Bounds on the spin states of a linear bridge between formally e_g² and e_g³ ions

The cluster has five orbitals and seven electrons, with model parameters in eV:
- ions A and B: orbitals z² and x²−y² at ε = −14; U = 8, J = 1
- ligand L: orbital z at ε = 0; no interaction
Each atom has Σ εᵢnᵢ + U Σ nᵢ↑nᵢ↓, plus Kanamori's (U − 5J/2)nᵢnⱼ − 2J Sᵢ·Sⱼ + J(c†ᵢ↑c†ᵢ↓cⱼ↓cⱼ↑ + h.c.) for each pair of its orbitals. The hopping −t Σσ (c†ᵢσ cⱼσ + h.c.) has t = 0.8 for A(z²)–L(z) and B(z²)–L(z).

E(S) is this finite model's lowest energy with total spin S, measured from −46 eV, the rounded minimum without hopping. Which spin is lowest, and how much of the Hilbert space does a proof need?

Bounds are rounded outwards (lower ones down, upper ones up). Differences and percentages come from the printed numbers.

Write n(s) for an atom with n electrons and spin s. The atomic multiplets used below are
- A and B: 1(1/2) at −14; 2(1) at −23; 2(0) at −21 and −19; 3(1/2) at −23; 4(0) at −18
- L: 0 for any filling

Sort the states of spin S into classes by the multiplet on each atom, merging classes that differ by a symmetry of the bond pattern. If a state's parts have lengths xₖ, then ⟨H⟩ ≥ Σ fₖxₖ² − 2Σ τₖₗxₖxₗ, where fₖ is class k's atomic energy and τₖₗ, for l < k, is the norm of the hopping between two classes. So this comparison matrix's lowest eigenvalue bounds E(S) from below. H also conserves the parity of the electron count in each of {A(z²), L(z), B(z²)}, A(x²−y²) and B(x²−y²), so each parity sector can have its own matrix, and E(S) is at least the least of their bounds. Numerically a lowest state lies in (even, odd, even) for S = 1/2 and (odd, odd, odd) for S = 3/2. There the matrix has eight classes for S = 1/2 and two classes for S = 3/2.

class | A L B | f | τ to earlier rows, S = 1/2 | τ to earlier rows, S = 3/2 | x² at the bound, S = 1/2 | true weight
1 | 3(1/2) 1(1/2) 3(1/2) | 0 | – | – | 0.585 | 0.577
2 | 3(1/2) 2(0) 2(1) | 0 | 0.800 to 1 | 1.13 to 1 | 0.308 | 0.336
3 | 3(1/2) 2(0) 2(0) | 2 | 0.980 to 1 | no such state | 0.058 | 0.040
4 | 3(1/2) 2(0) 2(0) | 4 | 0.800 to 1 | no such state | 0.014 | 0.013
5 | 4(0) 0(0) 3(1/2) | 5 | 1.13 to 1 | no such state | 0.025 | 0.024
6 | 4(0) 1(1/2) 2(1) | 5 | 0.800 to 2, 0.980 to 5 | no such state | 0.009 | 0.010
7 | 4(0) 1(1/2) 2(0) | 7 | 0.800 to 3, 0.566 to 5 | no such state | 0.001 | 0.0003
8 | 4(0) 2(0) 1(1/2) | 14 | 0.980 to 6, 0.566 to 7 | no such state | 0.00006 | 0.00005

With their entries unrounded, the matrices' lowest eigenvalues are at least −1.2420 and −1.1314. Next, keep all states below a cut in f. Alone they give an upper bound. Keeping their coupling to the rest, whose own block is replaced by floors from its comparison matrix, gives a lower bound. For S = 1/2 the cuts keep 12, 20, 30 and 36 of 40 states. The last row is a verified diagonalization, and the others took 0.1 s in all.

method | E(1/2) | E(3/2)
classes by charge alone | ≥ −1.6189 | ≥ −1.1843
classes by multiplet | ≥ −1.4994 | ≥ −1.1843
classes by multiplet and parity | ≥ −1.2420 | ≥ −1.1314
cut at 1 eV | [−1.242, −0.979] | [−1.1314, −1.1313]
cut at 3 eV | [−1.149, −1.033] | [−1.1314, −1.1313]
cut at 6 eV | [−1.1397, −1.1366] | [−1.1314, −1.1313]
cut at 10 eV | [−1.1397, −1.1388] | [−1.1314, −1.1313]
all states | [−1.13964, −1.13963] | [−1.13138, −1.13137]

For S = 1/2 the multiplet bound in the sector shown misses the last row's upper end by 0.10237 eV, or 9.0% of |E(1/2)|, which measures the gain from hopping. Making the true state's couplings between classes all negative changes nothing, so the slack comes from its parts not attaining the norms and floors. The ground state is a doublet, and the quartet is 8.25 to 8.27 meV higher. Given its upper bound, the rows down to classes by multiplet and parity already exclude the other spin shown.

With every hopping scaled, the bound by multiplet and parity and a numerical eigenvector give these brackets.

factor | E(1/2) | E(3/2) | width/|E(1/2)|
0.25 | [−0.2586, −0.2494] | [−0.28285, −0.28284] | 3.7%
0.5 | [−0.540, −0.506] | [−0.56569, −0.56568] | 6.7%
1.5 | [−2.093, −1.917] | [−1.69706, −1.69705] | 9.2%
2 | [−3.028, −2.780] | [−2.26275, −2.26274] | 8.9%